Temple's bound with a proved gap for an 11-site piece of the triangular lattice in the Hubbard model

The sites, with one orbital each, lie on a triangular grid:

   1   2   3
 4   5   6   7
   8       9
    10  11

The 18 nearest-neighbour bonds are 1–2–3, 4–5–6–7, 10–11, 1–4, 1–5, 2–5, 2–6, 3–6, 3–7, 4–8, 5–8, 6–9, 7–9, 8–10 and 9–11. The Hamiltonian is H = −t Σ hᵢⱼ + U Σ nᵢ↑nᵢ↓, where hᵢⱼ = Σσ (c†ᵢσ cⱼσ + h.c.) hops along a bond. Here t = 1 and U = 2, so energies are in units of t.

With four electrons and total spin 0, this finite lattice model has 1,210 multiplets, with energies E₀ ≤ E₁ ≤ …. We bound E₀ from both sides, using only products of the Hamiltonian with vectors.

Bounds are rounded outwards: lower ones (including Temple's ρ) down, and upper ones (the mean energies) up. Differences and percentages come from the printed numbers.

Temple's inequality says that a state with mean energy m and variance σ² gives E₀ ≥ m − σ²/(ρ − m), provided that m < ρ ≤ E₁. It follows from ⟨(H − E₀)(H − ρ)⟩ ≥ 0. A Ritz value for E₁ is an upper bound, so it can't serve as ρ. But the repulsion is positive, so no level Eⱼ falls as U grows, and at U = 0 all are known. The one-electron levels are −3.6713, −2.3717, −1.6251, −0.3728, −0.3632, 0.3444, 1, 1.3978, 1.5365, 1.9174 and 2.2080. Listing their occupations from the lowest up, the free singlets begin:

level | occupations | energy
E₀ | 22 | −12.0860
E₁ | 211 | −11.3394
E₂ | 202 | −10.5928
E₃ | 2101 | −10.0871
E₄ | 21001 | −10.0775
E₅ | 121 | −10.0398

The free E₁ gives ρ = −11.340, but at U = 2 the best trial state has m = −11.346066, which leaves little room. So start from E₂ ≥ −10.593 and raise U in steps, with the start and the steps planned from the numerical low spectrum up to the final U. Eⱼ ≥ x means that at most j levels lie below x, so finding i of them in a window under x leaves at most j − i below the window, there and at all larger U. Residuals verify each value to 10⁻⁴ (<0.01 s in all, without the planning).

U | known | eigenvalues found below that | conclusion
2 | E₂ ≥ −10.593 | −10.7768 | E₁ ≥ −10.777

So ρ = −10.777 is valid at U = 2. The trial states are Lanczos vectors grown from the free ground singlet, which has Σ⟨nᵢ↑nᵢ↓⟩ = 2×0.0353 + 0.0283 + 2×0.0573 + 2×0.0906 + 2×0.0290 + 2×0.0003 = 0.4533, and so m ≈ −12.0860 + 2×0.4533. The tridiagonal matrix begins with −11.18, −2.31, −2.01, 2.11, −1.21 on its diagonal and 1.16, 2.48, 5.44, 5.40 beside it. Lehmann's bound is Temple's for the vector of the same Krylov space that makes it highest. Widths are shares of the 0.167 that m gains in all.

Lanczos steps | m ≥ E₀ | σ² | ρ − m | Temple | width | Lehmann | width
0 | −11.179 | 1.34 | 0.402 | −14.6 | 2049% | −14.6 | 2049%
1 | −11.328 | 0.0996 | 0.551 | −11.51 | 109% | −11.50 | 103%
2 | −11.3395 | 0.0392 | 0.5625 | −11.410 | 42% | −11.388 | 29%
3 | −11.3434 | 0.0113 | 0.5664 | −11.364 | 12% | −11.358 | 8.7%
4 | −11.3449 | 0.00432 | 0.5679 | −11.3526 | 4.6% | −11.3497 | 2.9%
6 | −11.34590 | 0.000933 | 0.56890 | −11.3476 | 1.0% | −11.34676 | 0.51%
8 | −11.346050 | 0.000086 | 0.569050 | −11.34621 | 0.096% | −11.346150 | 0.060%
10 | −11.346066 | 0.000014 | 0.569066 | −11.346091 | 0.015% | −11.346080 | 0.0084%

Taking E₀ ≈ −11.346066, after one step the upper bound is off by 0.018 and Temple's by 0.16. The inequality allows the admixed states to sit at ρ, 0.569 above E₀, while their typical excitation energy σ²/(m − E₀) is 0.0996/0.018 ≈ 5.5. Temple's last bound is −11.346091, and Lehmann's best gives −11.346080 ≤ E₀ ≤ −11.346066. This singlet is nondegenerate, with the next at least 0.569066 higher.